A rotating quantum dot: 3 spin-polarized electrons with angular momentum 3 at coupling 4

In the 2D continuum and in oscillator units, 3 spin-polarized electrons have H = Σ (pᵢ² + rᵢ²)/2 + Σ 4/rᵢⱼ, with three pairs. Bound the lowest energy E with total angular momentum 3.

Final and intermediate bounds are rounded outwards (lower ones down, upper ones up), with their coefficients rounded in the safe direction. Gaps come from the printed bounds.

1. No repulsion. Angular momentum 3 takes at least 3 quanta, so E ≥ 3 + 3 = 6.

2. A tangent. 1/r is convex in r², so 1/r ≥ 3/(2d) − r²/(2d³) for any d > 0, which leaves a solvable oscillator. The sum of rᵢⱼ² is the particle number times the sum of squared distances from the centre of mass, so only the relative modes soften, to a frequency Ω. Here Ω² = 1 − 12/d³ and the constant is 18/d. The 3 quanta cost 1 each in the centre of mass and Ω < 1 otherwise, so with zero-point motion the oscillators give at least 1 + 5Ω. At and near the optimized d:
d = 2.5: Ω = √(1 − 12/2.5³) ≥ 0.4816 and E ≥ 1 + 5·0.4816 + 18/2.5 = 10.608
d = 2.76: Ω = √(1 − 12/2.76³) ≥ 0.6551 and E ≥ 1 + 5·0.6551 + 18/2.76 ≥ 10.797
d = 3.5: Ω = √(1 − 12/3.5³) ≥ 0.8485 and E ≥ 1 + 5·0.8485 + 18/3.5 ≥ 10.385

3. A determinant. Fill the unit oscillator's orbitals, labelled by right and left circular quanta: (0,0) (1,0) (2,0) for all spins parallel. The pair distribution follows from the form factors ⟨a|e^(ik·r)|b⟩, quoted without e^(−x/2), where x = k²/2. Each mode contributes the Laguerre polynomial Lₙ(y) on the diagonal, and the squared modulus (m!/n!)y^(n−m)[Lₘ^(n−m)(y)]² between m < n quanta, with y = x/2. The squared form factors between different orbitals are x/2 for (0,0)(1,0); x²/8 for (0,0)(2,0); x − x²/2 + x³/16 for (1,0)(2,0).
The diagonal form factors sum to 3 − 3x/2 + x²/8, whose square is 9 − 9x + 3x² − 3x³/8 + x⁴/64.
Exchange removes the sum of all squared moduli, 3 + 3x²/4 − x³/8 + x⁴/64.
Halving the rest, Σ⟨e^(ik·rᵢⱼ)⟩ = (3 − 9x/2 + 9x²/8 − x³/8)e^(−x). By Fourier transformation, xʲe^(−x) adds to ⟨rˢ⟩ the Gaussian's value times (−s/2)(1 − s/2)…(j − 1 − s/2).
In Σ⟨1/rᵢⱼ⟩ the powers of x count as 1, 1/2, 3/4, 15/8 times √(π/2), which gives (3 − 9/4 + 27/32 − 15/64)·√(π/2) ≤ 1.7038.
No particle can lose a quantum, so the centre of mass is in its ground state, and the relative motion has the oscillator energy 3 + 2 = 5, half of it kinetic.

4. The upper bound. Stretching only the relative coordinates by t gives ⟨H⟩ ≤ 1 + 5/(2t²) + 5t²/2 + 6.8152/t. At t = 1.29, E ≤ 11.946.

Result: 10.797 ≤ E ≤ 11.946. The gap is 19.3% of the trial energy's rise above step 1, 5.946.

The single tangent and the same determinant at other couplings, with gaps relative to the upper bound's rise above 6:
Coupling 0.8: 7.0459 ≤ 1 + 5·√(1 − 2.4/2.35³) + 3.6/2.35 ≤ E ≤ 1 + (5/2)(1.07² + 1/1.07²) + 1.36304/1.07 ≤ 7.3198, a gap of 20.8%
Coupling 2.4: 8.9965 ≤ 1 + 5·√(1 − 7.2/2.57³) + 10.8/2.57 ≤ E ≤ 1 + (5/2)(1.18² + 1/1.18²) + 4.08912/1.18 ≤ 9.7419, a gap of 19.9%
Coupling 6: 12.886 ≤ 1 + 5·√(1 − 18/3³) + 27/3 ≤ E ≤ 1 + (5/2)(1.4² + 1/1.4²) + 10.2228/1.4 ≤ 14.478, a gap of 18.8%
Coupling 10: 16.680 ≤ 1 + 5·√(1 − 30/3.35³) + 45/3.35 ≤ E ≤ 1 + (5/2)(1.6² + 1/1.6²) + 17.038/1.6 ≤ 19.026, a gap of 18.0%
Coupling 20: 24.777 ≤ 1 + 5·√(1 − 60/4.04³) + 90/4.04 ≤ E ≤ 1 + (5/2)(1.94² + 1/1.94²) + 34.076/1.94 ≤ 28.639, a gap of 17.1%

Second case. 3 electrons (2 up, 1 down) have H = Σ (pᵢ² + rᵢ²)/2 + Σ 4/rᵢⱼ, with three pairs.

1. No repulsion. As in the last case.

2. A tangent. As in the last case.

3. A determinant. Fill the unit oscillator's orbitals, labelled by right and left circular quanta: (0,0) (1,0) for spin up; (2,0) for spin down. The squared form factors between different orbitals are x/2 for (0,0)(1,0).
The diagonal form factors sum to 3 − 3x/2 + x²/8, whose square is 9 − 9x + 3x² − 3x³/8 + x⁴/64.
Exchange removes the sum of all squared moduli, 2 + x²/4 (spin up) and 1 − 2x + 5x²/4 − x³/4 + x⁴/64 (spin down).
Halving the rest, Σ⟨e^(ik·rᵢⱼ)⟩ = (3 − 7x/2 + 3x²/4 − x³/16)e^(−x).
In Σ⟨1/rᵢⱼ⟩ the powers of x count as 1, 1/2, 3/4, 15/8 times √(π/2), which gives (3 − 7/4 + 9/16 − 15/128)·√(π/2) ≤ 2.1248.
Its centre of mass isn't in the ground state, so the determinant is kept whole, with the oscillator energy 6, half of it kinetic.

4. The upper bound. Stretching that state by t gives ⟨H⟩ ≤ 3/t² + 3t² + 8.4992/t. At t = 1.3, E ≤ 13.383.

Result: 10.797 ≤ E ≤ 13.383. The gap is 35.0% of the trial energy's rise above step 1, 7.383.

The single tangent and the same determinant at other couplings, with gaps relative to the upper bound's rise above 6:
Coupling 0.8: 7.0459 ≤ 1 + 5·√(1 − 2.4/2.35³) + 3.6/2.35 ≤ E ≤ 3(1.07² + 1/1.07²) + 1.69984/1.07 ≤ 7.6437, a gap of 36.4%
Coupling 2.4: 8.995 ≤ 1 + 5·√(1 − 7.2/2.6³) + 10.8/2.6 ≤ E ≤ 3(1.2² + 1/1.2²) + 5.09952/1.2 ≤ 10.653, a gap of 35.6%
Coupling 6: 12.886 ≤ 1 + 5·√(1 − 18/3³) + 27/3 ≤ E ≤ 3(1.4² + 1/1.4²) + 12.7488/1.4 ≤ 16.517, a gap of 34.5%
Coupling 10: 16.680 ≤ 1 + 5·√(1 − 30/3.35³) + 45/3.35 ≤ E ≤ 3(1.6² + 1/1.6²) + 21.248/1.6 ≤ 22.132, a gap of 33.8%
Coupling 20: 24.777 ≤ 1 + 5·√(1 − 60/4.04³) + 90/4.04 ≤ E ≤ 3(1.97² + 1/1.97²) + 42.496/1.97 ≤ 33.988, a gap of 32.9%

Those upper bounds use this case's own determinant. H doesn't involve spin, so every level of the more polarized first case also occurs here, and its upper bounds carry over. At coupling 4 that improves 13.383 to E ≤ 11.946.